Josephson array at offset charge 1/4 on the honeycomb lattice: moment bootstrap

On the infinite honeycomb lattice, each site has a phase θ and an integer charge n = −i∂/∂θ. A site has 3 neighbours. With ν = n − 1/4 and θ_ij = θ_i − θ_j,
H = ½ Σ ν_i² − ¼ Σ_⟨ij⟩ cos θ_ij.
Bound the ground-state energy per site, e.

Bounds and proved ranges are rounded outwards (lower ends down, upper ends up). Gaps come from the rounded bounds.

A first lower bound is an uncertainty relation. Let C + iS = ¼ Σ_j exp i(θ − θ_j) around a site, so that C² + S² ≤ 9/16. For A = ν − i(2/3)S, A†A ≥ 0 reads ν² ≥ (2/3)C − (4/9)S². A site's energy is at least ½ν² − ½C ≥ (2/9)C² − (1/6)C − 1/8, so e ≥ −5/32. Using instead ν² ≥ 1/16 and C ≤ 3/4 gives −11/32.

Trial states give the upper bounds −0.0155 from a mean-field product with ⟨n⟩ = 0.20 and |⟨exp iθ⟩| = 0.63; −0.0232 from a product of clusters of 4 sites.

The bootstrap works with the moments of a large periodic lattice's ground state, which stays a ground state when averaged over the space group, complex conjugation and the global phase. Let 1 be a neighbour of site 0, with a prime for another such neighbour, and average over the choices. Products are Weyl-ordered. Then
e = ½⟨ν²⟩ − (3/8)⟨cos(θ₀ − θ₁)⟩.
Minimizing this under constraints that the ground state obeys gives a lower bound. For any operators O, the matrix ⟨O†O′⟩ is positive (positivity), and ⟨[H, O]⟩ = 0 (stationarity). As no O can lower the energy, the matrix G(O, O′) = ½⟨O†[H, O′] + O′†[H, O]⟩ is positive too (stability). For example,
⟨[H, ν₀ exp i(θ₀ − θ₁)]⟩ = −1/8 − ¼⟨cos(θ₁ − θ₁′)⟩ − ⟨ν₀ν₁ cos(θ₀ − θ₁)⟩ + ⟨ν₀² cos(θ₀ − θ₁)⟩ + (1/8)⟨cos(2θ₀ − 2θ₁)⟩ + ¼⟨cos(2θ₀ − θ₁ − θ₁′)⟩ = 0
G(exp(iθ), exp(iθ)) = 1/2 + ⟨ν⟩
G(exp(−iθ), exp(−iθ)) = 1/2 − ⟨ν⟩
G(exp i(θ₀ − θ₁), exp i(θ₀ − θ₁)) = 1

The first rung is positivity for the operators 1, ν₀, and ν_j and exp ±iθ_0j for the 3 neighbours j of site 0. Later rungs add stationarity and stability, which grow with the moments in use, and these groups of operators (not counting any that the first rung has):
phases (19 operators): exp iθ within three steps
far (51 operators): ν and exp iθ_ij on bonds with an end within two steps
two-step (18 operators): exp iθ_ik for two-step paths ijk that contain site 0
doubles (36 operators): exp 2iθ_ij on bonds with an end within one step, and exp ±i(θ_ji + θ_jk) for paths ijk that contain site 0
kicks (112 operators): exp iθ_i times 1, ν_i, ν_j or exp iθ_ij, and adjoints, on the same bonds
currents (36 operators): ν_i exp ±iθ_ij there
integers: ⟨O†N(N − 1)O′⟩ is positive for phase factors O, as N = n₀ or n₀ + n_j is a whole number
Each dual certificate is checked in interval arithmetic. Its residual is controlled by a priori bounds from ⟨ν²⟩ ≤ 0.82, which holds because e is at most the energy of n = 0.

Each row keeps the earlier constraints. Where there was a choice, the first column shows the gap that each candidate would leave, and the best was taken. Gaps to −0.0232 are relative to the best trial state's gain over the state n = 0, which is 1/32 + 0.0232 ≈ 0.0545.
gap if added | added | moments | largest matrix | e ≥ | gap | seconds (other candidates excluded)
– | first rung | 10 | 11 | −0.1256 | 188% | 0.02
phases 188%, far 168%, two-step 154%, doubles 131%, kicks 97%, currents 106%, integers 179%, stationarity 188%, stability 188% | kicks | 134 | 56 | −0.0759 | 97% | 0.1
phases 97%, far 97%, two-step 97%, doubles 97%, currents 96%, integers 70%, stationarity 95%, stability 97% | integers | 187 | 56 | −0.0616 | 70% | 0.2
phases 70%, far 70%, two-step 69%, doubles 70%, currents 66%, stationarity 68%, stability 70% | currents | 230 | 56 | −0.0590 | 66% | 0.2
phases 66%, far 65%, two-step 61%, doubles 61%, stationarity 63%, stability 66% | two-step | 396 | 65 | −0.0562 | 61% | 0.4
phases 61%, far 59%, doubles 57%, stationarity 57%, stability 61% | doubles | 515 | 101 | −0.0543 | 57% | 0.6
phases 57%, far 55%, stationarity 54%, stability 57% | stationarity | 515 | 101 | −0.0524 | 54% | 0.6
phases 54%, far 51%, stability 54% | far | 882 | 152 | −0.0509 | 51% | 2
phases 51%, stability 51% | phases | 906 | 152 | −0.0509 | 51% | 2
– | stability | 1244 | 152 | −0.0509 | 51% | 3
The last rung has 50 stationarity equations. Its gap is 76% without integers, 63% without currents, 55% without stationarity, 54% without two-step, 54% without doubles, 54% without far, 52% without kicks and still 51% without phases or without stability.

Some optimal moments of the first and last rungs follow. They are uncertified, and quantities at an optimum use their unrounded values. Extremizing a moment on the last rung, with the energy held below the best trial state's, proves a range for it. A dash marks a first-rung moment that isn't in e.
moment | first rung | last rung | proved range
⟨ν⟩ | – | −0.08 | −0.25 to 0.16
⟨ν²⟩ | 0.14 | 0.24 | 0.13 to 0.37
⟨cos(θ₀ − θ₁)⟩ | 0.52 | 0.46 | 0.24 to 0.55
⟨ν₀ν₁⟩ | – | −0.05 | −0.15 to 0.05
⟨cos(2θ₀ − 2θ₁)⟩ | – | 0.04 | −0.04 to 0.11
The bounds leave open whether the mean charge ⟨n⟩ = ⟨ν⟩ + 1/4 is exactly 0. In all, −0.0509 ≤ e ≤ −0.0232.

With kicks, integers, currents, two-step and doubles added, at other Josephson couplings:
factor | e ≥ | trial state's e | ⟨ν⟩
1/4 | 0.02821 | 0.02835 | −0.2504 to −0.2471
1/2 | 0.0157 | 0.0200 | −0.26 to −0.11
2 | −0.261 | −0.216 | −0.30 to 0.29
4 | −0.769 | −0.717 | −0.33 to 0.33